Two strictly correlated electrons in a nanocrystal of 13 cubes

In continuous space, the density ρ is constant on unit cubes, listed with their lowest corners: A (2,0,0) 0.2, B (1,1,0) 0.1, C (2,1,0) 0.1, D (2,0,1) 0.7, E (0,1,1) 0.1, F (1,1,1) 0.1, G (2,1,1) 0.1, H (1,2,1) 0.1, J (1,0,2) 0.1, K (2,0,2) 0.1, L (1,1,2) 0.1, M (2,1,2) 0.1, P (1,0,3) 0.1. Pairs at distance d repel with w = 1/d. V is the least mean repulsion of any plan, a joint distribution of the 2 positions with density ρ.

Bounds on V are rounded outwards (lower ones down, upper ones up). Gaps come from the printed numbers.

With ∫rρ = (4.2, 1.9, 3.2) and ∫r²ρ = 18.80, the mean d² of a pair is at most 2(18.80 − 31.49/2) = 6.11, which would need a fixed centre of mass. As w is falling and convex in d², V ≥ 0.404.

A plan on cell centres becomes a continuous one, with the same distances, when all particles slide together across their cells. This one gives V ≤ 0.544:
probability | cells | d² | repulsion, rounded
0.1 | AK | 4 | 0.500
0.1 | AM | 5 | 0.447
0.1 | BD | 3 | 0.577
0.1 | CD | 2 | 0.707
0.1 | DE | 5 | 0.447
0.1 | DF | 2 | 0.707
0.1 | DH | 5 | 0.447
0.1 | DL | 3 | 0.577
0.1 | DP | 5 | 0.447
0.1 | GJ | 3 | 0.577

For a lower bound, take any plan and round each coordinate up or down at random, independently and without bias, to a mesh of spacing h. That adds a variance of h²/6 on average, so if w″ ≤ κ the repulsion rises by at most κh²/6 for each pair and axis, or κh²/2 in all. Lowering 1/d to (3c² − d²)/(2c³) for d < c makes κ = 2/c³. Whatever the plan, each cell's weight goes equally to its corners, giving node occupations m. So for any potential u on the nodes, the rounded plan costs at least the mesh bound, Σmu + min(repulsion − Σu), minimized over all their configurations. For h = 1 and c = 2.4, with an optimal u rounded:
y = 0, z = 0, x = 2, 3: m = 0.025, 0.025; u = 0.108, 0.072
y = 1, z = 0, x = 1, 2, 3: m = 0.0125, 0.05, 0.0375; u = 0.053, 0.125, 0.108
y = 2, z = 0, x = 1, 2, 3: m = 0.0125, 0.025, 0.0125; u = 0.033, 0.071, 0.051
y = 0, z = 1, x = 2, 3: m = 0.1125, 0.1125; u = 0.216, 0.18
y = 1, z = 1, x = 0, 1, 2, 3: m = 0.0125, 0.0375, 0.1625, 0.1375; u = 0.016, 0.144, 0.252, 0.216
y = 2, z = 1, x = 0, 1, 2, 3: m = 0.0125, 0.05, 0.0625, 0.025; u = 0.001, 0.087, 0.162, 0.126
y = 3, z = 1, x = 1, 2: m = 0.0125, 0.0125; u = 0.019, 0.034
y = 0, z = 2, x = 1, 2, 3: m = 0.0125, 0.1125, 0.1; u = 0.143, 0.233, 0.197
y = 1, z = 2, x = 0, 1, 2, 3: m = 0.0125, 0.05, 0.1625, 0.125; u = 0.033, 0.179, 0.287, 0.251
y = 2, z = 2, x = 0, 1, 2, 3: m = 0.0125, 0.05, 0.0625, 0.025; u = 0.016, 0.104, 0.179, 0.143
y = 3, z = 2, x = 1, 2: m = 0.0125, 0.0125; u = 0.031, 0.051
y = 0, z = 3, x = 1, 2, 3: m = 0.025, 0.0375, 0.0125; u = 0.068, 0.142, 0.107
y = 1, z = 3, x = 1, 2, 3: m = 0.0375, 0.0625, 0.025; u = 0.088, 0.159, 0.142
y = 2, z = 3, x = 1, 2, 3: m = 0.0125, 0.025, 0.0125; u = 0.06, 0.088, 0.068
y = 0, z = 4, x = 1, 2: m = 0.0125, 0.0125; u = 0, 0.015
y = 1, z = 4, x = 1, 2: m = 0.0125, 0.0125; u = 0.012, 0.032
Rounded down, Σmu is 0.3433 and the minimum is 0.0486, with particles at (3, 0, 1) and (1, 2, 3).

Finer meshes, with upper bounds from sliding plans across cells of side h (the best of which stands for V in gap/V), give
h | nodes | c | mesh bound | κh²/2, rounded up | V ≥ | V ≤ | gap/V | time
1 | 46 | 2.4 | 0.391 | 0.073 | 0.318 | 0.544 | 50% | 0.02 s
1/2 | 213 | 2.2 | 0.428 | 0.024 | 0.404 | 0.471 | 15% | 0.08 s
1/3 | 580 | 2.1 | 0.438 | 0.012 | 0.426 | 0.459 | 7.2% | 0.5 s
1/4 | 1225 | 2.1 | 0.4407 | 0.0068 | 0.4339 | 0.4552 | 4.7% | 2 s

Averages over the finest plan (uncertified):
one electron in | its partner's position | distance
A, around (2.5, 0.5, 0.5) | (2.1, 1.1, 2.3) | 2.1
B, around (1.5, 1.5, 0.5) | (2.7, 0.6, 2.0) | 2.2
C, around (2.5, 1.5, 0.5) | (2.1, 0.4, 2.1) | 2.1
D, around (2.5, 0.5, 1.5) | (1.6, 1.5, 1.7) | 2.2
E, around (0.5, 1.5, 1.5) | (2.7, 0.7, 1.6) | 2.4
F, around (1.5, 1.5, 1.5) | (2.8, 0.2, 1.5) | 2.0
G, around (2.5, 1.5, 1.5) | (2.0, 0.2, 1.7) | 2.0
H, around (1.5, 2.5, 1.5) | (2.4, 0.4, 1.5) | 2.4
J, around (1.5, 0.5, 2.5) | (2.7, 1.1, 0.9) | 2.2
K, around (2.5, 0.5, 2.5) | (2.1, 1.1, 0.6) | 2.2
L, around (1.5, 1.5, 2.5) | (2.7, 0.4, 1.0) | 2.3
M, around (2.5, 1.5, 2.5) | (2.2, 0.4, 0.8) | 2.1
P, around (1.5, 0.5, 3.5) | (2.3, 0.8, 1.3) | 2.5